Exactly solvable pieces for the spin-1/2 Heisenberg model on a six-coordinated tetragonal net, J = (1, 1/3)

Spins 1/2 sit on an infinite six-coordinated tetragonal net. Its 3D cell has two sites (A1, A2), and A2(0,1,0) is A2 shifted by (0,1,0) cells. Each cell's six bonds form two symmetry classes:
class 1, J₁ = 1: A1–A2, A1–A2(0,1,0), A1–A2(0,0,−1), A1–A2(−1,0,−1) (making a connected net)
class 2, J₂ = 1/3: A1–A1(1,1,0), A2–A2(1,−1,0) (making chains)
H = Σ J Sᵢ·Sⱼ counts each bond once, with ħ = 1. Bound the ground-state energy per site, e.

Decimal bounds are rounded outwards (lower ones down, upper ones up). Gaps and percentages come from the printed numbers.

Let cₖ be the mean of ⟨S·S⟩ over class k. The classes have 2 and 1 bonds per site, so e = 2c₁ + (1/3)c₂. An operator inequality on a small piece, averaged over its symmetry copies, constrains c₁ and c₂ in any state. Minimizing e under such constraints gives a lower bound. A piece's sites are numbered as listed, and a sum of spins shares its letter with its quantum number.

Single bonds allow −3/4 ≤ c₁, c₂ ≤ 1/4, so e ≥ −7/4, with the optimum c = (−3/4, −3/4).

Stars.
(a) On the four-arm star {A1, A2, A2(0,1,0), A2(0,0,−1), A2(−1,0,−1)}, K = S₂+S₃+S₄+S₅ and T = S₁+K give S₁·K = (1/2)T(T+1) − (1/2)K(K+1) − 3/8, with minimum −3/2 at (K, T) = (2, 3/2) (next −1 at (1, 1/2), then 0 at (0, 1/2)). Its four bonds of class 1 give 4c₁ ≥ −3/2, which the last optimum's −3 violates.
(b) On the six-arm star {A1, A2, A2(0,1,0), A2(0,0,−1), A1(1,1,0), A1(−1,−1,0), A2(−1,0,−1)}, K = S₂+…+S₇ and T = S₁+K give S₁·K = (1/2)T(T+1) − (1/2)K(K+1) − 3/8, with minimum −2 at (K, T) = (3, 5/2) (next −3/2 at (2, 3/2), then −1 at (1, 1/2)). Its bonds 1–2, 1–3, 1–4, 1–7 (class 1) and 1–5, 1–6 (class 2) give 4c₁ + 2c₂ ≥ −2, which the last optimum's −9/2 violates.
By (a) and (b), e = (1/3)(4c₁) + (1/6)(4c₁ + 2c₂) ≥ −1/2 − 1/3 = −5/6, now at c = (−3/8, −1/4).

Trial states give upper bounds.
Point the spins in a plane, with A1 at 0°, A2 at 135°, and turn them by 0°, 90° and 315° per cell along the three axes. Then c₁ = (1/8)cos 135° + (1/8)cos 180° and c₂ = (1/4)cos 90°, so e ≤ −0.4267.
Put A2 down and A1 up in every cell. Then 4 of 4 and 0 of 2 bonds are antiparallel, so c = (−1/4, 1/4) and e ≤ −5/12 < −0.4166.
On each antiparallel bond, with i up and j down, now apply exp(−2iθ SˣᵢSʸⱼ), and write s = sin θ, u = cos θ. These gates commute, and a partner of spin S shortens a site's mean spin by u^(2S). Summing 2S over a site's partners gives m = 4. With g = uᵐ⁻¹, a gated bond's ⟨S·S⟩ is multiplied by gᵢgⱼ + s(gᵢ + gⱼ), and any other's by u^(2S) for each partner that its ends don't share:
  c₁ = −(1/4)u⁶ − (1/2)su³
  c₂ = (1/4)u⁸
At s = 0.3, c ≈ (−0.3186, 0.1714) and e ≤ −0.5800.

Each row keeps the pieces above it, except in the last column. Gaps run from the exact fractions above to the −0.5800 of the gated state, relative to its magnitude.
pieces added | inequalities kept for these pieces (the strongest for each left side) | e ≥ | gap | e ≥ from these and single bonds
single bonds | 4 | −1.7500 | 202% | −1.7500
stars | 6 | −0.8334 | 44% | −0.8334
Of the inequalities kept in all rows together, four aren't printed above, as no bound in the table needs them.

So −0.8334 ≤ e ≤ −0.5800. The gated state leaves slack 0.2256 in (a) and 1.0684 in (b). Multiplied by 1/3 and 1/6, that is 30% and 70% of the gap of 0.2534. With e ≤ −0.5800, the inequalities above force −0.375 ≤ c₁ ≤ −0.185; c₂ ≥ −0.630.

Varying J₂ alone also uses:
  2c₁ + 2c₂ ≥ −3/2, from equal weights on the four-arm star {A1, A2, A2(0,1,0), A1(1,1,0), A1(−1,−1,0)}
The bound is then a broken line:
J₂ | optimal c | e ≥
0 to 1 | (−3/8, −1/4) | −3/4 − (1/4)J₂
1 to 2 | (−1/4, −1/2) | −1/2 − (1/2)J₂